60 + 12 unequal charges on the sphere S² with the logarithmic repulsion −ln r

72 classical particles lie on the unit sphere in ℝ³: 60 of kind A with charge q = 1 and 12 of kind B with charge q = 3. A pair at chord distance r has the energy qq′ times −ln r. Enclose the lowest total energy E₀.

Bounds are rounded outwards (lower ones down, upper ones up). Unless stated otherwise, gaps come from the printed bounds, and shares of the gap are rounded so that they add up.

With t = x·y = 1 − r²/2, two unit charges have f(t) = −½ ln(2 − 2t). The zonal polynomials of S² are P₁ = t, P₂ = (3t² − 1)/2, P₃ = (5t³ − 3t)/2, P₄ = (35t⁴ − 30t² + 3)/8, … By the addition theorem, Σ_ij z_i z_j P_k(t_ij) ≥ 0 for any weights z.

First take z = q. Then any h = Σ c_k P_k ≤ f with c₁, c₂, … ≥ 0 gives E₀ ≥ [9216c₀ − 168h(1)]/2, as Σq = 96 and Σq² = 168. That is the Delsarte–Yudin problem for M = 384/7 ≈ 54.857 equal particles. If their low multipoles vanished, a particle's partners would have Σ t^j = M⟨t^j⟩ − 1, with the uniform average ⟨t^j⟩, that is −1, 17.2857, −1, 9.9714, −1, 6.8367, … The best h of degree m touches f at the nodes t of their Gauss or Radau rule, with weights w, and proves 84 Σ w f. The table skips some m, and uses the unrounded t and w.
m | t (w) | f(t) | lower bound
1 | −0.019 (53.86) | −0.3558 | −1610
2 | −1 (13.45), 0.308 (40.41) | −0.6931, −0.1624 | −1335
3 | −0.586 (26.88), 0.547 (26.98) | −0.5771, 0.04888 | −1193
4 | −1 (5.97), −0.305 (27.52), 0.656 (20.37) | −0.6931, −0.4797, 0.1867 | −1136.8
5 | −0.780 (14.89), −0.023 (23.84), 0.737 (15.13) | −0.6348, −0.3578, 0.3215 | −1102.0
12 | −1 (0.96), −0.875 (5.66), −0.599 (9.23), −0.220 (11.27), 0.199 (11.37), 0.585 (9.48), 0.869 (5.89) | −0.6931, −0.6608, −0.5813, −0.4460, −0.2357, 0.09287, 0.6705 | −1062.70

A single h touches f at the same t for all pairs, whatever their charges. Instead give pairs of the kinds a and b their own h_ab = c_ab + Σ G_k[a, b] P_k ≤ f. If the matrices G_k are positive semidefinite, each multipole term T_k = ½ Σ_ij q_i q_j G_k[a_i, a_j] P_k(t_ij) is nonnegative, and E is a constant plus Σ_pairs qq′(f − h_ab) + Σ T_k. A certificate of degree 4, checked in interval arithmetic, is
h_AA = −0.23005 + 0.6677 P₁ + 0.2917 P₂ + 0.1435 P₃ + 0.0564 P₄
h_AB = −0.23059 + 0.6598 P₁ + 0.2808 P₂ + 0.1303 P₃ + 0.0467 P₄
h_BB = −0.23185 + 0.652 P₁ + 0.2704 P₂ + 0.1187 P₃ + 0.0389 P₄
The G_k pass an exact positivity test, with determinants 4.4×10⁻⁶, 2.7×10⁻⁵, 5.5×10⁻⁵, 1.3×10⁻⁵. The constant is qq′c_ab for each pair, less ½q² Σ_k G_k[a, a] for each particle:
E₀ ≥ 1770 × (−0.23005) + 2160 × (−0.23059) + 594 × (−0.23185) − 30 × 1.1593 − 54 × 1.08 = −1136.0808.

Semidefinite programs give the best certificates. The middle columns are the dual optimum's nearest shell with at least 0.05 partners, as t (partners), and are uncertified.
degree | A around A | A around B | B around B | lower bound | seconds
1 | −0.003 (59) | −0.024 (60) | −0.046 (11) | −1610 | 0.07
2 | 0.33 (44.88) | 0.3 (43.97) | 0.27 (8.63) | −1334 | 0.1
4 | 0.683 (23.76) | 0.644 (20.12) | 0.604 (5.18) | −1135.9 | 0.2
9 | 0.888 (9.42) | 0.83 (3.84) | 0.77 (4.18) | −1062.14 | 0.5
15 | 0.924 (4.31) | 0.857 (6.95) | 0.77 (1.17) | −1056.588 | 0.8
24 | 0.925 (3.99) | 0.86 (7.32) | 0.776 (0.58) | −1056.430 | 1.8

The best of 602 numerical descents (point group C1) has its nearest pairs in these ranges (up to four in a row).
pairs | t (partners) | energy of all such pairs
A around A | 0.94 to −1 (59) | −362.280
A around B | 0.88 to −0.99 (60) | −539.146
B around B | 0.78 to 0.75 (1.5), 0.59 to 0.5 (1.5), 0.28 to 0.12 (2.67), 0.05 to 0.03 (0.33) | −154.831
So −1056.430 ≤ E₀ ≤ −1056.257. Relative to the correlation energy (the 182.5 saved over random positions), the gap is 3.5% with a single h of degree 12, and with matrices 303% at degree 1, 152% at 2, 44% at 4, 3.2% at 9, 0.18% at 15 and 0.095% at 24.

From unrounded values, the last gap comes from f − h on AA pairs (39%), f − h on AB pairs (17%), T₁₇ (6%), T₁₅ (5%) and other terms, each no larger (33% in all). In the degree-24 certificate, the top eigenvectors of G₁, G₂, …, times the charges, weight a B 2.94, 2.81, 2.63, 2.39, 2.1, 1.76, 1.39, 0.98 times as much as an A, against the charge ratio 3.